Kambe's coupling scheme for a Heisenberg magnet on a graph of six sites and six bonds

Site i has spin sᵢ and spin vector Sᵢ (ħ = 1). Find the lowest eigenvalue E₀, and the fields h at which the magnetization jumps when −hΣᵢ Sᵢᶻ is added, for
  (a) H = 5S₁·S₂ + 3S₁·S₆ + 3S₂·S₆ + 3S₃·S₆ + 3S₄·S₆ + 3S₅·S₆, with all spins 1/2
  (b) H = S₁·S₂ + S₁·S₆ + S₂·S₆ + S₃·S₆ + S₄·S₆ + S₅·S₆, with all spins 1/2
  (c) H = 3S₁·S₂ + S₁·S₆ + S₂·S₆ + S₃·S₆ + S₄·S₆ + S₅·S₆, with spin 1/2 on sites 1, 2, 3, 4 and 5; 1 on site 6
  (d) H = 6S₁·S₂ + S₁·S₆ + S₂·S₆ + S₃·S₆ + S₄·S₆ + S₅·S₆, with all spins 1/2

(a) Let A = S₁ + S₂, B = S₃ + S₄, C = B + S₅, D = A + C, S = D + S₆. Then
  H = 5S₁·S₂ + 3D·S₆ = (5/2)A² − (3/2)D² + (3/2)S² − 39/8.
These squares commute, a group of spin p has the square p(p + 1), and only the triangle rule ties their spins. For each spin of each group, keep the least sum of the terms within it, with the spins of its two parts that reach it:
  For A, spin 0 gives 0; 1 gives 5
  For B, spin 0 gives 0; 1 gives 0
  For C, spin 1/2 from (0, 1/2) gives 0; 3/2 from (1, 1/2) gives 0
  For D, spin 1/2 from (0, 1/2) gives −9/8; 3/2 from (0, 3/2) gives −45/8; 5/2 from (1, 3/2) gives 5 − 105/8 = −65/8
  For S, spin 0 from (1/2, 1/2) gives −9/8; 1 from (3/2, 1/2) gives −45/8 + 3 = −21/8; 2 from (5/2, 1/2) gives −65/8 + 9 = 7/8; 3 from (5/2, 1/2) gives −65/8 + 18 = 79/8

So E₀ = −21/8 − 39/8 = −15/2, at total spin 1. Minimizing each square separately would give −18, 140% too low. The slopes of the lower convex hull of the last line are the fields: the magnetization jumps to 2 at h = 7/2 and to 3 at h = 9.

(b) With the same groups,
  H = S₁·S₂ + D·S₆ = (1/2)A² − (1/2)D² + (1/2)S² − 9/8.
The least partial sums are
  For A, spin 0 gives 0; 1 gives 1
  For B, spin 0 gives 0; 1 gives 0
  For C, spin 1/2 from (0, 1/2) gives 0; 3/2 from (1, 1/2) gives 0
  For D, spin 1/2 from (0, 1/2) gives −3/8; 3/2 from (0, 3/2) gives −15/8; 5/2 from (1, 3/2) gives 1 − 35/8 = −27/8
  For S, spin 0 from (1/2, 1/2) gives −3/8; 1 from (3/2, 1/2) gives −15/8 + 1 = −7/8; 2 from (5/2, 1/2) gives −27/8 + 3 = −3/8; 3 from (5/2, 1/2) gives −27/8 + 6 = 21/8

So E₀ = −7/8 − 9/8 = −2, at total spin 1. Minimizing each square separately would give −11/2, 175% too low. The magnetization jumps to 2 at h = 1/2 and to 3 at h = 3.

(c) With the same groups,
  H = 3S₁·S₂ + D·S₆ = (3/2)A² − (1/2)D² + (1/2)S² − 13/4.
The least partial sums are
  For A, spin 0 gives 0; 1 gives 3
  For B, spin 0 gives 0; 1 gives 0
  For C, spin 1/2 from (0, 1/2) gives 0; 3/2 from (1, 1/2) gives 0
  For D, spin 1/2 from (0, 1/2) gives −3/8; 3/2 from (0, 3/2) gives −15/8; 5/2 from (1, 3/2) gives 3 − 35/8 = −11/8
  For S, spin 1/2 from (3/2, 1) gives −15/8 + 3/8 = −3/2; 3/2 from (3/2, 1) gives −15/8 + 15/8 = 0; 5/2 from (3/2, 1) gives −15/8 + 35/8 = 5/2; 7/2 from (5/2, 1) gives −11/8 + 63/8 = 13/2

So E₀ = −3/2 − 13/4 = −19/4, at total spin 1/2. Minimizing each square separately would give −29/4, 53% too low. The magnetization jumps to 3/2 at h = 3/2, to 5/2 at h = 5/2 and to 7/2 at h = 4.

(d) With the same groups,
  H = 6S₁·S₂ + D·S₆ = 3A² − (1/2)D² + (1/2)S² − 39/8.
The least partial sums are
  For A, spin 0 gives 0; 1 gives 6
  For B, spin 0 gives 0; 1 gives 0
  For C, spin 1/2 from (0, 1/2) gives 0; 3/2 from (1, 1/2) gives 0
  For D, spin 1/2 from (0, 1/2) gives −3/8; 3/2 from (0, 3/2) gives −15/8; 5/2 from (1, 3/2) gives 6 − 35/8 = 13/8
  For S, spin 0 from (1/2, 1/2) gives −3/8; 1 from (3/2, 1/2) gives −15/8 + 1 = −7/8; 2 from (3/2, 1/2) gives −15/8 + 3 = 9/8; 3 from (5/2, 1/2) gives 13/8 + 6 = 61/8

So E₀ = −7/8 − 39/8 = −23/4, at total spin 1. Minimizing each square separately would give −37/4, 61% too low. The magnetization jumps to 2 at h = 2 and to 3 at h = 13/2.